Anisotropic two-mode Rabi model: seventh level of a sector

A doublet (σz = ±1, σ₊ = σ₋† = |↑⟩⟨↓|) couples to untruncated oscillators a and b. In units of a's quantum,
H = a†a + 1.5b†b + 0.25σz + 0.4(abσ₊ + a†b†σ₋) + 0.1(a†b†σ₊ + abσ₋).
Enclose the seventh-lowest eigenvalue E among the states that H connects to |1,0,↓⟩ (one quantum in a, none in b).

Bounds are rounded outwards (lower ones down, upper ones up). Gaps come from the printed numbers.

abσ₊ annihilates |1,0,↓⟩, and a†b†σ₊ and a†b†σ₋ alternately generate |1,0,↓⟩, |2,1,↑⟩, |3,2,↓⟩, |4,3,↑⟩, |5,4,↓⟩, …. In this chain d(n) = ⟨n|H|n⟩ and β(n) = ⟨n−1|H|n⟩², counting sites from 0.
|2j+1,2j,↓⟩: d(2j) = (2j+1) + 1.5(2j) − 0.25 = 5j + 0.75, β(2j) = 0.16(2j+1)(2j).
|2j+2,2j+1,↑⟩: d(2j+1) = (2j+2) + 1.5(2j+1) + 0.25 = 5j + 3.75, β(2j+1) = 0.01(2j+2)(2j+1).
Thus d = 0.75, 3.75, 5.75, 8.75, 10.75, 13.75, 15.75, 18.75, … and β = 0, 0.02, 0.96, 0.12, 3.2, 0.3, 6.72, 0.56, ….

For any weight q > 0, a link can lower the energy by at most qψ(n)² + (β/q)ψ(n−1)², by a completed square. So H ≥ diag R, with R(n) = d(n) − q(n) − β(n+1)/q(n+1) and q(0) = 0. For the tail, q(2j) = 0.4(2j+1) and q(2j+1) = 0.32(2j+2) give, for n ≥ 1,
R(2j) = 5j + 0.75 − 0.4(2j+1) − 0.03125(2j+1) = 4.1375j + 0.31875,
R(2j+1) = 5j + 3.75 − 0.32(2j+2) − 0.4(2j+2) = 3.56j + 2.31.
Beyond site 11, R(n) ≥ R(13) = 23.67 ≥ x = 16.026, so there the pivots of H − x, eliminated inwards by p(n) = d(n) − x − β(n+1)/p(n+1), are at least q(n). From q(12) = 5.2, rounding down:
p(11): 12.724 − 24.96/5.2 → 7.924
p(10): 9.724 − 1.32/7.924 → 9.557
p(9): 7.724 − 17.6/9.557 → 5.882
p(8): 4.724 − 0.9/5.882 → 4.57
p(7): 2.724 − 11.52/4.57 → 0.203
p(6): −0.276 − 0.56/0.203 → −3.035
p(5): −2.276 + 6.72/3.035 → −0.062
p(4): −5.276 + 0.3/0.062 → −0.438
p(3): −7.276 + 3.2/0.438 → 0.029
p(2): −10.276 − 0.12/0.029 → −14.414
p(1): −12.276 + 0.96/14.414 → −12.21
p(0): −15.276 + 0.02/12.21 → −15.275
With six negative pivots, Sylvester's law of inertia allows at most six levels below x, so E ≥ 16.026.

Cutting the chain after site 11 can only raise each level (Ritz). At x = 16.028, rounding up:
p(11): 12.722 → 12.722
p(10): 9.722 − 1.32/12.722 → 9.619
p(9): 7.722 − 17.6/9.619 → 5.893
p(8): 4.722 − 0.9/5.893 → 4.57
p(7): 2.722 − 11.52/4.57 → 0.202
p(6): −0.278 − 0.56/0.202 → −3.05
p(5): −2.278 + 6.72/3.05 → −0.074
p(4): −5.278 + 0.3/0.074 → −1.223
p(3): −7.278 + 3.2/1.223 → −4.661
p(2): −10.278 + 0.12/4.661 → −10.252
p(1): −12.278 + 0.96/10.252 → −12.184
p(0): −15.278 + 0.02/12.184 → −15.276
Seven are negative, so E < 16.028.

Likewise, with more digits and enough sites to converge, for levels 1 to 8:
level | uncoupled | lower | upper
1 | 0.75 | 0.7428 | 0.7429
2 | 3.75 | 3.3530 | 3.3531
3 | 5.75 | 6.0981 | 6.0982
4 | 8.75 | 7.7361 | 7.7362
5 | 10.75 | 11.4790 | 11.4791
6 | 13.75 | 12.2628 | 12.2629
7 | 15.75 | 16.0265 | 16.0266
8 | 18.75 | 17.6720 | 17.6721
Levels 5 and 6 stay at least 0.783 apart.

Levels 6 to 8 have the mean spacing D ≈ 2.70. Each row is a separate certificate, whose pivots keep more digits than the worked ones.
last site kept | lower (pivots) | upper (chain cut there) | gap/D | time
6 | 12.99 (tail) | 17.55 | 1.7 | 3 ms
7 | 15.42 | 17.30 | 0.70 | 3 ms
8 | 15.984 | 16.075 | 0.034 | 3 ms
10 | 16.02617 | 16.02673 | 2.1e-4 | 6 ms
11 | 16.026467 | 16.026566 | 3.7e-5 | 5 ms
13 | 16.026540667 | 16.026540762 | 3.5e-8 | 4 ms
(tail): set by the least R further out.

The uncertified eigenvector's largest weights are 57.3% on |8,7,↑⟩, 31.6% on |9,8,↓⟩ and 5.8% on |6,5,↑⟩, with ⟨a†a⟩ ≈ 8.18, ⟨b†b⟩ ≈ 7.18 and ⟨σz⟩ ≈ 0.279.